Sturmian bounds for H₆⁵⁺ as a piece of the body-centred cubic lattice

Nuclei 1–6, each of charge 1, are fixed at (0,0,0), (1,1,1), (1,1,3), (2,2,0), (2,2,2) and (3,3,3), in units of 1/√3. An electron in ℝ³, at distances r₁, …, r₆ from them, has H = −½Δ − 1/r₁ − … − 1/r₆ in atomic units. We enclose its ground energy E.

Bounds are rounded outwards (lower ones down, upper ones up), and the ratios Mv/v up for E's lower bound and down for its upper one. Gaps and percentages of −E come from the printed bounds.

The point group C₂h makes the sites within {1,6}, {2,5} and {3,4} equivalent. The table gives the distances Rᵢⱼ, the potential of the other charges Zⱼ, and ⟨H⟩ (rounded up) in each nucleus's own 1s orbital. Distances, overlaps and matrices are shown rounded, but used unrounded.
site | to 1 | to 2 | to 3 | to 4 | to 5 | to 6 | Σ Zⱼ/Rᵢⱼ | 1s energy
1 | 0 | 1 | 1.91 | 1.63 | 2 | 3 | 2.97 | −3.07
2 | 1 | 0 | 1.15 | 1 | 1 | 2 | 4.37 | −3.84
3 | 1.91 | 1.15 | 0 | 1.91 | 1 | 1.63 | 3.52 | −3.43
Site 2 gives E ≤ −3.84, and merging all 6 units of charge gives E ≥ −18.

In the inner product of −½Δ + k²/2, k/rᵢ = Σₙ Pᵢₙ/n, where Pᵢₙ projects on the n² Sturmians of shell n about site i (hydrogen orbitals, all with exponent k). So H ≥ −k²/2 exactly when K = Σ ZᵢPᵢₙ/n is at most k (Birman–Schwinger). Past shell N, replacing 1/n by 1/(N+1) raises K and gives a lower bound on E, while replacing it by 0 gives an upper bound. As Σₙ Pᵢₙ = 1, either leaves a finite matrix.

For N = 1, K ≤ 3 + ½Σ ZᵢPᵢ₁, and that sum's nonzero eigenvalues are those of Mᵢⱼ = S(Rᵢⱼ)Zⱼ, with the overlap S(R) = (1+kR)e^(−kR). For a positive v, the top one lies between the least and greatest (Mv)ᵢ/vᵢ (Collatz–Wielandt). At k = 3.7, S(1) = 0.116, S(1.15) = 0.074, S(1.63) = 0.017, S(1.91) = 0.0068, S(2) = 0.0051 and the rest are under 0.0005. Here are M, with its columns summed over equivalent sites, and a v:
M | 1,6 | 2,5 | 3,4 | v | Mv/v
1 | 1.000 | 0.121 | 0.024 | 1 | 1.290
2 | 0.121 | 1.116 | 0.190 | 2 | 1.367
3 | 0.024 | 0.190 | 1.007 | 2 | 1.209
So K ≤ 3 + 1.367/2 ≤ 3.7, and E ≥ −6.845.
For the upper bound, K ≥ Σ ZᵢPᵢ₁. At k = 2.1, S(1) = 0.380, S(1.15) = 0.303, S(1.63) = 0.144, S(1.91) = 0.090, S(2) = 0.078 and S(3) = 0.013. Here are M, with its columns summed over equivalent sites, and a v:
M | 1,6 | 2,5 | 3,4 | v | Mv/v
1 | 1.013 | 0.458 | 0.234 | 2 | 2.278
2 | 0.458 | 1.380 | 0.683 | 4 | 2.120
3 | 0.234 | 0.683 | 1.090 | 3 | 2.156
So K reaches 2.120 ≥ 2.1, and E ≤ −2.205.

More shells, with k tuned, give these bounds in interval arithmetic. Only functions invariant under C₂h are needed, as the ground state is positive.
N | functions | tail 6/(N+1) | lower | upper | gap/(−E) | time
1 | 3 | 3 | −6.69 | −2.26 | 94% | 40 ms
2 | 12 | 2 | −5.04 | −3.50 | 33% | 30 ms
3 | 30 | 3/2 | −4.78 | −4.28 | 11% | 30 ms
4 | 60 | 6/5 | −4.73 | −4.58 | 3.2% | 40 ms
6 | 168 | 6/7 | −4.708 | −4.682 | 0.55% | 70 ms
8 | 360 | 2/3 | −4.704 | −4.692 | 0.26% | 0.3 s
12 | 1092 | 6/13 | −4.7009 | −4.6971 | 0.081% | 2.0 s
14 | 1680 | 2/5 | −4.7004 | −4.6979 | 0.053% | 5.3 s
From N = 8 to 14 the gap falls like N^−2.8. The upper bound passes site 2's −3.84 by N = 3. An uncertified Ritz calculation in 294 Gaussians gives −4.6994.

A cut only misprices the weight beyond it. Here, uncertified, are the N = 14 trial state's weights ⟨Pᵢₙ⟩ in percent, the Gaussians' ⟨1/rᵢ⟩ = −∂E/∂Zᵢ, and the same derivative of the N = 2 lower bound.
site | n=1 | 2 | 3 | 4 | 5 | n>5 | ⟨1/rᵢ⟩ | at N=2
1 | 5.0 | 18.7 | 34.7 | 27.1 | 9.1 | 5.4 | 0.698 | 0.911
2 | 43.2 | 39.2 | 14.5 | 1.6 | 0.7 | 0.8 | 1.35 | 1.54
3 | 17.3 | 37.6 | 33.3 | 8.7 | 1.5 | 1.6 | 0.989 | 1.16
So ⟨−½Δ⟩ ≈ −4.699 + 2×0.698 + 2×1.35 + 2×0.989 ≈ 1.4. Cutting only some sites from 8 shells to 2 drops the lower bound from −4.704 to −4.903 for {1,6} (4.2% of −E), −4.762 for {3,4} (1.2%) and −4.724 for {2,5} (0.43%).

Taking one nucleus away, with the others fixed, releases its repulsion less the rise in E:
removed | N | new E | repulsion lost | net energy released
1 | 10 | [−4.0631, −4.0586] | [2.9679, 2.9680] | [2.3261, 2.3332]
2 | 10 | [−3.5622, −3.5565] | [4.3660, 4.3661] | [3.2221, 3.2304]
3 | 10 | [−3.8286, −3.8232] | [3.5228, 3.5229] | [2.6456, 2.6536]
Losing nucleus 2 provably releases most among these.